Rydberg blockade on a truncated octahedron, at detuning Δ = −1

Among 24 atoms, the blockaded pairs are the path 1–2–…–24, 1–6, 1–16, 2–15, 3–12, 4–11, 5–8, 7–18, 9–20, 10–21, 13–22, 14–23, 17–24, 19–24. No such pair may be doubly excited. In units of half the Rabi frequency, H = −Σ σˣᵢ − Δk on the allowed configurations, where k counts excited atoms and Δ = −1. Bound the lowest energy E₀.

Bounds, including those on Hψ/ψ, ⟨k⟩ and the cliques' levels, are rounded outwards (lower ones down, upper ones up). Widths come from the printed bounds.

Keeping the blockade only inside the cliques {1,16}, {2,3}, {4,11}, {5,8}, {6,7}, {9,10}, {12,13}, {14,15}, {17,18}, {19,20}, {21,22}, {23,24} enlarges the space, which can only lower the energy. Each clique is then a superatom whose drive grows as √size, with lowest level −(−1 + √(1 + 4×2))/2 = −1, so E₀ ≥ −12×1 = −12.

Off-diagonal elements are ≤ 0, so E₀ ≥ min Hψ/ψ for any ψ > 0 (Barta). The N(k) configurations with k excitations leave at most F(k) atoms free to be excited. Take ψ = 0.5ᵏ. Then Hψ/ψ (last column) is lowest for an excited set that leaves the most free:
k | N | such a set | its free atoms | F | −k/0.5 + k − 0.5F ≥
0 | 1 | {} | {1…24} | 24 | −12
1 | 24 | {1} | {3,4,5,7…15,17…24} | 20 | −11
2 | 240 | {1,15} | {3,4,5,7…13,17…24} | 18 | −11
3 | 1304 | {1,3,5} | {7,9,10,11,13,14,15,17…24} | 15 | −10.5
4 | 4218 | {1,3,5,7} | {9,10,11,13,14,15,17,19…24} | 13 | −10.5
5 | 8400 | {1,3,5,7,11} | {9,13,14,15,17,19…24} | 11 | −10.5
6 | 10,356 | {1,3,5,7,9,11} | {13,14,15,17,19,21,22,23,24} | 9 | −10.5
7 | 7824 | {1,3,5,7,9,11,15} | {13,17,19,21,22,23,24} | 7 | −10.5
8 | 3555 | {1,3,5,7,9,11,17,19} | {13,14,15,21,22,23} | 6 | −11
9 | 960 | {1,3,5,7,9,11,13,15,21} | {17,19,23,24} | 4 | −11
10 | 168 | {1,3,5,7,9,11,13,15,17,19} | {21,23} | 2 | −11
11 | 24 | {1,3,5,7,9,11,13,15,17,19,21} | {23} | 1 | −11.5
12 | 2 | {1,3,5,7,9,11,13,15,17,19,21,23} | {} | 0 | −12
So this ψ gives E₀ ≥ −12.00. From above, ψ = 0.4ᵏ weights the rows by N×0.16ᵏ, mostly k = 0 (5.0%), k = 1 (19.0%), k = 2 (30.5%), k = 3 (26.5%), k = 4 (13.7%) and k = 5 (4.4%). The unrounded weights give ⟨k⟩ ≥ 2.420, so E₀ ≤ −(−1 + 2/0.4)⟨k⟩ ≤ −9.68.

Now let ψ be any function of k. Barta gives E₀ ≥ −10.66 if every ratio r(k) = ψ(k+1)/ψ(k) has F(k)r(k) ≤ 10.66 + k − k/r(k−1). Rounding each down:
  r(0) = 10.66/24 → 0.4441
  r(1) = (10.66 + 1 − 1/0.4441)/20 → 0.4704
  r(2) = (10.66 + 2 − 2/0.4704)/18 → 0.4671
  r(3) = (10.66 + 3 − 3/0.4671)/15 → 0.4824
  r(4) = (10.66 + 4 − 4/0.4824)/13 → 0.4898
  r(5) = (10.66 + 5 − 5/0.4898)/11 → 0.4956
  r(6) = (10.66 + 6 − 6/0.4956)/9 → 0.5059
  r(7) = (10.66 + 7 − 7/0.5059)/7 → 0.5461
  r(8) = (10.66 + 8 − 8/0.5461)/6 → 0.6684
  r(9) = (10.66 + 9 − 9/0.6684)/4 → 1.5487
  r(10) = (10.66 + 10 − 10/1.5487)/2 → 7.1014
  r(11) = (10.66 + 11 − 11/7.1014)/1 → 20.111
and finally 10.66 + 12 − 12/20.111 ≈ 22 ≥ 0. This is a tridiagonal eigenproblem with squared off-diagonals (k+1)F(k) = 24, 40, 54, 60, 65, 66, 63, 56, 54, 40, 22, 12. Rayleigh's upper bound replaces F(k) by its mean (k+1)N(k+1)/N(k), giving 24, 2²×240/24 ≈ 40.0, 3²×1304/240 ≈ 48.9, 4²×4218/1304 ≈ 51.8, 5²×8400/4218 ≈ 49.8, 6²×10356/8400 ≈ 44.4, 7²×7824/10356 ≈ 37.0, 8²×3555/7824 ≈ 29.1, 9²×960/3555 ≈ 21.9, 10²×168/960 ≈ 17.5, 11²×24/168 ≈ 17.3, 12²×2/24 ≈ 12.0.

Barta's and Rayleigh's bounds, each optimized separately, with parameters counted after symmetry and widths relative to the 9.7287 that driving provably gains:
  ψ(k), from the two tridiagonal eigenvalues (12 parameters): [−10.6547, −9.7028], 9.8%
  × a factor per free atom (13 parameters, 0.5 s): [−9.9137, −9.7271], 1.9%
  × second-neighbour pair factors (15 parameters, 0.7 s): [−9.8210, −9.7275], 0.96%
  eigenvector (all 37,076 configurations, 0.2 s): [−9.7288, −9.7287]

Elsewhere ψ(k) gives [−5.09, −4.99] at Δ = −4, [−14.95, −12.90] at Δ = 0, [−30.07, −28.00] at Δ = 2 and [−240.60, −240.59] at Δ = 20. For large Δ the ends approach −12Δ − 12/Δ and −12Δ − 12.0/Δ.